Two-sided bounds for a Dirac particle in the Tietz potential

In the continuum in two dimensions (ħ = c = 1, unit mass), the radial Dirac equations are G′ + κG/r = (1 + E − V)F and F′ − κF/r = (1 − E + V)G, with V = −0.3/(r(1 + 0.005r)²). The less singular solution is taken at r = 0. Bound the lowest level above −1 for κ = −1/2, κ = −3/2 and κ = 1/2. Errors are relative to the binding energy 1 − E.

Bounds are rounded outwards (lower ones down, upper ones up). Errors come from the printed numbers.

Eliminating F shows that Q = ∫[(G′ + κG/r)²/(1 + E − V) + (1 − E + V)G²] dr vanishes on an eigenfunction. Its denominator is positive for E > −1, as V ≤ 0. Completing the square with any guess y(r) for −F/G gives Q ≥ ∫(1 + y²)(L − E)G² dr, where L = V + (1 − y² + y′ − 2κy/r)/(1 + y²). So E ≥ inf L. Since Q falls as E rises, any G with Q < 0 at a trial energy under 1 puts a level below it (Talman's minimax). Averages are taken in G². From a simple start, and with coefficients from convex optimization, each step adds the term that does best and can be rounded and proved in interval arithmetic, with near ties going to the shorter formula. A few of the others, picked by rank, are compared with it, using unrounded and uncertified optima. The tables give L at a few radii, the lower bound's error, and the time to round and prove it. Errors are measured from the middle of a validated node count's interval.

Take κ = −1/2. As V ≥ −0.3/r, E ≥ √(1 − (0.3/0.5)²) ≥ 0.8000 (1.5%).
1. With y = 1/3, L = V + (8/9 + 1/(3r))/(10/9) ≥ 0.8, tightest at r = ∞.
2. Adding 1/(5 + r) removes 87% of the error. That gain would be 99% as large with e^(−0.2r) and 18% with r/√(0.04 + r²). With y = 0.3309 + 0.014/(5 + r), y′ + y/r = 0.3309/r + 0.07/(r(5 + r)²) and L ≥ 0.80259, tightest at r ≈ 0.63 and ∞.
3. Adding r e^(−0.2r) removes 95% of the error. That gain would be 95% as large with r/(25 + r²) and 35% with r/(1 + r²). With y = 0.33059 + 0.01372/(5 + r) + 0.00052r e^(−0.2r), y′ + y/r = 0.33059/r + 0.0686/(r(5 + r)²) + 0.000104(10 − r)e^(−0.2r) and L ≥ 0.802949, tightest at r ≈ 1.5.
A node count gives 0.80296676 < E < 0.80296677.
step | L(0.09) | L(0.47) | L(1.2) | L(2.6) | L(5) | error | time
1 | 0.8030 | 0.8030 | 0.8030 | 0.8029 | 0.8029 | 1.5% | 20 ms
2 | 0.80471 | 0.80263 | 0.80273 | 0.80320 | 0.80373 | 0.19% | 90 ms
3 | 0.802960 | 0.802957 | 0.802951 | 0.802970 | 0.803156 | 0.0090% | 0.3 s
G = √r e^(−0.69r) has ⟨V⟩ ≈ −0.411032 and ⟨0.69²/(1.8113 − V)⟩ ≈ 0.222325, whose sum is below −0.1887, so E ≤ 0.8113 (4.2%). G = r^0.4 e^(−0.6r) has ⟨V⟩ ≈ −0.4470332351 and ⟨(0.1/r + 0.6)²/(1.802967 − V)⟩ ≈ 0.2499999739, whose sum is below −0.197033, so E ≤ 0.802967 (0.00012%). The Schrödinger equation gives about 0.8230, rest mass included, which these bounds exclude even without the node count.

Take κ = −3/2. As V ≥ −0.3/r, E ≥ √(1 − (0.3/1.5)²) ≥ 0.9797 (17%).
1. With y = 0.1011, L = V + (0.98977879 + 0.3033/r)/1.01022121 ≥ 0.9797, tightest at r = ∞.
2. Adding r/(50 + r) removes 97% of the error. That gain would be 99% as large with e^(−0.02r). With y = 0.1017 − 0.008r/(50 + r), y′ + 3y/r = 0.3051/r − 0.008(200 + 3r)/(50 + r)² and L ≥ 0.982517, tightest at r ≈ 7.1.
3. Adding r e^(−0.02r) removes 99% of the error. That gain would be 98% as large with e^(−0.05r). With y = 0.10104 − 0.01r/(50 + r) + 0.0001407r e^(−0.02r), y′ + 3y/r = 0.30312/r − 0.01(200 + 3r)/(50 + r)² + 0.000002814(200 − r)e^(−0.02r) and L ≥ 0.98258963, tightest at r ≈ 4.8 and 16.
A node count gives 0.982590457 < E < 0.982590458.
step | L(2) | L(5) | L(9.1) | L(15) | L(30) | error | time
1 | 0.9828 | 0.9827 | 0.9826 | 0.9825 | 0.9822 | 17% | 20 ms
2 | 0.982998 | 0.982547 | 0.982531 | 0.982629 | 0.982856 | 0.42% | 90 ms
3 | 0.98259655 | 0.98258964 | 0.98259028 | 0.98258967 | 0.9826066 | 0.0048% | 0.1 s
G = r^(3/2) e^(−0.2r) has ⟨V⟩ ≈ −0.037207842 and ⟨0.2²/(1.9825997 − V)⟩ ≈ 0.019807496, whose sum is below −0.0174003, so E ≤ 0.9825997 (0.053%). G = r^1.47 e^(−0.199r) has ⟨V⟩ ≈ −0.0378181105 and ⟨(0.03/r + 0.199)²/(1.9825906 − V)⟩ ≈ 0.0204086731, whose sum is below −0.0174094, so E ≤ 0.9825906 (0.00082%).

Take κ = 1/2.
1. With y = 0.105 − 0.96/(0.5 + r), y′ − y/r = −0.105/r + 1.92(1 + 4r)/(r(1 + 2r)²) and L ≥ 0.9781, tightest at r ≈ 3.3 and ∞.
2. Adding 1/(1 + r) removes 77% of the error. That gain would be 99% as large with r/(2 + r). With y = 0.1003 − 1.6/(0.5 + r) + 0.688/(1 + r), y′ − y/r = −0.1003/r + 3.2(1 + 4r)/(r(1 + 2r)²) − 0.688(1 + 2r)/(r(1 + r)²) and L ≥ 0.98004, tightest at r ≈ 6.1 and ∞.
3. Adding e^(−0.2r) removes 66% of the error. That gain would be 91% as large with r e^(−0.05r). With y = 0.099 − 1.668/(0.5 + r) + 0.82/(1 + r) − 0.025e^(−0.2r), y′ − y/r = −0.099/r + 3.336(1 + 4r)/(r(1 + 2r)²) − 0.82(1 + 2r)/(r(1 + r)²) + 0.005(5 + r)e^(−0.2r)/r and L ≥ 0.98042, tightest at r ≈ 4.5 and 11.
A node count gives 0.980618 < E < 0.980619.
step | L(1) | L(4.2) | L(8) | L(14) | L(20) | error | time
1 | 1.0056 | 0.9784 | 0.9795 | 0.9801 | 0.9802 | 13% | 90 ms
2 | 0.98178 | 0.98032 | 0.98015 | 0.98071 | 0.98107 | 3.0% | 0.3 s
3 | 0.98127 | 0.98043 | 0.98045 | 0.98047 | 0.98069 | 1.0% | 0.3 s
G = r^(3/2) e^(−0.23r) has ⟨V⟩ ≈ −0.0431825 and ⟨(2/r − 0.23)²/(1.98113 − V)⟩ ≈ 0.0243087, whose sum is below −0.01887, so E ≤ 0.98113 (2.6%). G = r^1.21 e^(−0.188r) has ⟨V⟩ ≈ −0.0438015 and ⟨(1.71/r − 0.188)²/(1.98078 − V)⟩ ≈ 0.0245736, whose sum is below −0.01922, so E ≤ 0.98078 (0.83%).

Without the node counts, the best bounds above put E(−3/2) − E(−1/2) between 0.179622 and 0.179642, and E(1/2) − E(−3/2) between −0.00218 and −0.00180, which fixes the sign of this spin–orbit splitting.